The saturation field of the Hubbard model with correlated hopping on the diamond chain with flux π

Spin-½ electrons move on an infinite one-dimensional lattice with sites A, B and C in each cell. Each cell's bonds, with the far end's cell offset in brackets, are of four types:
  α: A–B, with t = 1, κ = 0.6
  β: A–C, with t = 1, κ = 0.6
  γ: B–A(1), with t = 1, κ = 0.6
  δ: C–A(1), with t = −1, κ = −0.6
Coordination numbers are 4 for A, and 2 for B and C.

  H = Σ_bonds [−t T_ij + κ(X_ij + X_ji)] + Σ_sites U d_i,

with T_ij = Σ_σ (c†_iσ c_jσ + h.c.), n_i = n_i↑ + n_i↓, d_i = n_i↑ n_i↓ and X_ij = Σ_σ (c†_iσ c_jσ + h.c.) n_i,−σ. Here U = 6. There is n = 1 electron per site. A field adds −ω times the total Sᶻ. What is the least ω = ω_c at which the state with all spins up is a ground state?

Bounds are rounded outwards (lower ones down, upper ones up), and Lanczos's values of Δ up; a tiny safety margin can shift even round values. Percentages come from the printed bounds.

A lower bound on ω_c. The polarized state cannot hop, and is an eigenstate of H with energy 0 per site. If one flipped spin changes H by Δ, a dilute gas of them wins for ω < −Δ. Apply 2 S⁻_A − S⁻_B − S⁻_C, summed over the cells R with phase exp(ikR) at k = 0. Lanczos's recursion from this state has the diagonal elements 0, 6, 6, 6 and squared couplings 1.92, 0.64, 1.44. Two vectors give Δ = 3 − √(9 + 1.92) ≤ −0.3045, and further ones −0.3092 and −0.3094.
A larger basis has every configuration, up to translation, that H reaches in a few steps from a flip within one site. With 113 of them, the lowest Δ is about −0.309 at k = 0, −0.305 at π/6, −0.293 at π/3, −0.273 at π/2, −0.249 at 2π/3, −0.225 at 5π/6 and −0.214 at π. At k = 0 the proved bounds are:
steps | configurations | ω_c is at least
1 | 11 | 0.3045
2 | 23 | 0.3094
Going on to 113 configurations adds nothing at this precision.
The flip can also fall apart. A hole at k = 0 changes H by at most −2.0000, and a distant down electron at k = 0 by at most 5.6000, which together prove nothing.

An upper bound. Spread the terms of one cell of H − ωSᶻ − μ Σ n_i over equivalent places in a cluster operator h, or in several (I, II, …). The whole is then a positive sum of symmetric copies of these, so if all spins up is lowest in each, it is an exact ground state. The table has the least ω for which this was proved, with each type of term's total shared equally and with the shares optimized. In equal sharing, each of several clusters counts once for every symmetric copy that it has per cell. Sites are named by position, so B1 is site B of cell 1.
row | sites | bonds | equal weights | optimized | excess over 0.3094 | seconds
(a) | A0 B0; A0 C0; B0 A1; C0 A1 | 1α; 1β; 1γ; 1δ | 0.758 | 0.758 | 145% | 0.1
(b) | A0 B0 C0; B0 C0 A1 | 1α 1β; 1γ 1δ | 0.601 | 0.601 | 94% | 0.1
(c) | A0 B0 A1; A0 C0 A1 | 1α 1γ; 1β 1δ | 0.497 | 0.497 | 61% | 0.1
(d) | A0 B0 C0 A1 | 1α 1β 1γ 1δ | 0.401 | 0.401 | 30% | 0.1
(e) | A0 B0 C0 A1 B1 | 2α 1β 1γ 1δ | 0.552 | 0.375 | 21% | 0.3
(f) | A0 B0 C0 A1 B1 C1 | 2α 2β 1γ 1δ | 0.694 | 0.323 | 4.4% | 2
(g) | A0 B0 C0 A1 B1 C1 A2 | 2α 2β 2γ 2δ | 0.445 | 0.313 | 1.2% | 6

Row (d), with sites numbered from 1 as listed, has bonds α 12, β 13, γ 24, δ 34. At ω = 0.41 and μ = 3, take
  h = −T_12 − T_13 − T_24 + T_34 + 0.6 X_12 + 0.6 X_21 + 0.6 X_13 + 0.6 X_31 + 0.6 X_24 + 0.6 X_42 − 0.6 X_34 − 0.6 X_43 + 3 d_1 + 3 d_4 + 6 d_2 + 6 d_3 − 1.5 n_1 − 1.5 n_4 − 3 n_2 − 3 n_3 − 0.205 Sᶻ_1 − 0.205 Sᶻ_4 − 0.41 Sᶻ_2 − 0.41 Sᶻ_3.
All spins up has −9.615. With Sᶻ lower by ½, 1, 3/2, … the lowest levels exceed that by about 0.78, 0.006, 0.44, 0.08, 0.77, 0.62, 1.75, 1.23. So ω_c ≤ 0.41. The table's 0.401 has a separate certificate, not shown, with less rounded coefficients.

Row (g) is best, and equal weights reach only 0.401. Result: 0.3094 ≤ ω_c ≤ 0.313. So no larger complex can lie more than 0.0036 per flip below the best of the trial states. The upper bound comes from row (g), by a separate certificate that is not shown.